XY chain of three spins with a mode that reaches two spins

With Pauli matrices X, Y, Z, and no cut-off on the quanta, whose energy is the unit,
H = h + a†a + gV(a + a†), g = 0.5,
h = 0.5(X₁ + X₂ + X₃) − 0.25(X₁X₂ + Y₁Y₂ + X₂X₃ + Y₂Y₃),
V = Z₂ + Z₃.
Enclose the lowest energy E.

Bounds are rounded outwards (lower ones down, upper ones up). Gaps come from the printed numbers.

h has the lowest level −2.050. With |A|² = A†A, dropping |a + gV|² leaves h − 0.25V² ≥ −2.550, where
V² = 2 + 2Z₂Z₃.
The bound ignores the commutators
C = [h, V] = −i(Y₂ + Y₃) + 0.5i(X₁Y₂ − Y₁X₂),
D = [V, C] = −2(X₂ + X₃) + X₁X₂ + Y₁Y₂,
C†C = 2.5 − X₁ − 0.5Z₁Z₂ + 2Y₂Y₃ − X₁Y₂Y₃ + Y₁X₂Y₃.

Eigenstates have ⟨[H, Va]⟩ = ⟨(C − V)a − gV²⟩ = 0. Adding cg times this and its adjoint turns the square into |a + g(1 − c)V − gcC|², and leaves h − g²[(1 + c²)V² − c(1 − c)D + c²C†C]. Its lowest level, a lower bound on E for any c, is at least −2.419 at c = 0.15, −2.402 at 0.2, −2.397 at 0.25, −2.406 at 0.3 and −2.461 at 0.4 (near the best of eleven values tried, 6 ms in all). For c = 0.25 the operator is
h − 0.265625V² + 0.046875D − 0.015625C†C = −0.5703125 + 0.515625X₁ + 0.40625(X₂ + X₃) − 0.203125(X₁X₂ + Y₁Y₂) + 0.0078125Z₁Z₂ − 0.25X₂X₃ − 0.28125Y₂Y₃ − 0.53125Z₂Z₃ + 0.015625(X₁Y₂Y₃ − Y₁X₂Y₃).

The adiabatic bound works with the coordinate q = (a + a†)/2 instead. The zero-point energy of an oscillator of frequency κ gives a†a ≥ (1 − κ²)q² − (1 − κ)/2, and what is left can be minimized at each q. The lowest level of h + qV is concave in q, so it lies above its chords, and its slope is at most 2 in size. At q = 0, ±0.2, …, ±1.2 it is at least −2.05, −2.093, −2.218, −2.417, −2.672, −2.969, −3.294. With κ = 0.35 the worst piece is −1.652 − 1.275q + 0.8775q² − 0.325, at q ≈ 0.726, so E ≥ −2.441. A finer and wider grid gives −2.436 at κ = 0.35, and a coherent state at q = 0.5 gives E ≤ −2.058.

Ritz gives −2.213 with 1 quantum, −2.261 with 2, −2.27976 with 4 and −2.2806489 with 8. From below, E ≥ x if every 8×8 pivot Fₙ = h + n − x − (n + 1)g²VFₙ₊₁⁻¹V is positive, where a completed square shows Fₙ ≥ n/2 for large n. With that and Ritz at 17 quanta, E is in [−2.2806492, −2.2806491] (20 ms). Relative to the shift from h's level (≈ 0.231) the gaps are 117% (square), 50% (commutator) and 67% (adiabatic).

uncertified means | h | V² | D | C†C
lowest level at c = 0 | −1.95 | 2.38 | 5.06 | 2.96
at c = 0.25 | −1.94 | 2.44 | 5.02 | 2.88
Ritz state, with ⟨a†a⟩ ≈ 0.22 | −1.83 | 2.30 | 4.50 | 3.81

As g varies, with the lower bounds on the left:
g | square | commutator (c) | adiabatic (κ) | E | coherent state
0.125 | −2.076 | −2.067 (0.25) | −2.070 (0.96) | [−2.061, −2.060] | −2.049
0.25 | −2.157 | −2.119 (0.25) | −2.125 (0.85) | [−2.093, −2.092] | −2.049
0.375 | −2.308 | −2.220 (0.25) | −2.229 (0.65) | [−2.159, −2.158] | −2.049
0.5 | −2.550 | −2.397 (0.25) | −2.436 (0.35) | [−2.281, −2.280] | −2.058
0.75 | −3.422 | −3.177 (0.2) | −3.434 (0.1) | [−3.015, −3.014] | −2.962
1 | −4.916 | −4.726 (0.1) | −5.100 (0.05) | [−4.624, −4.623] | −4.614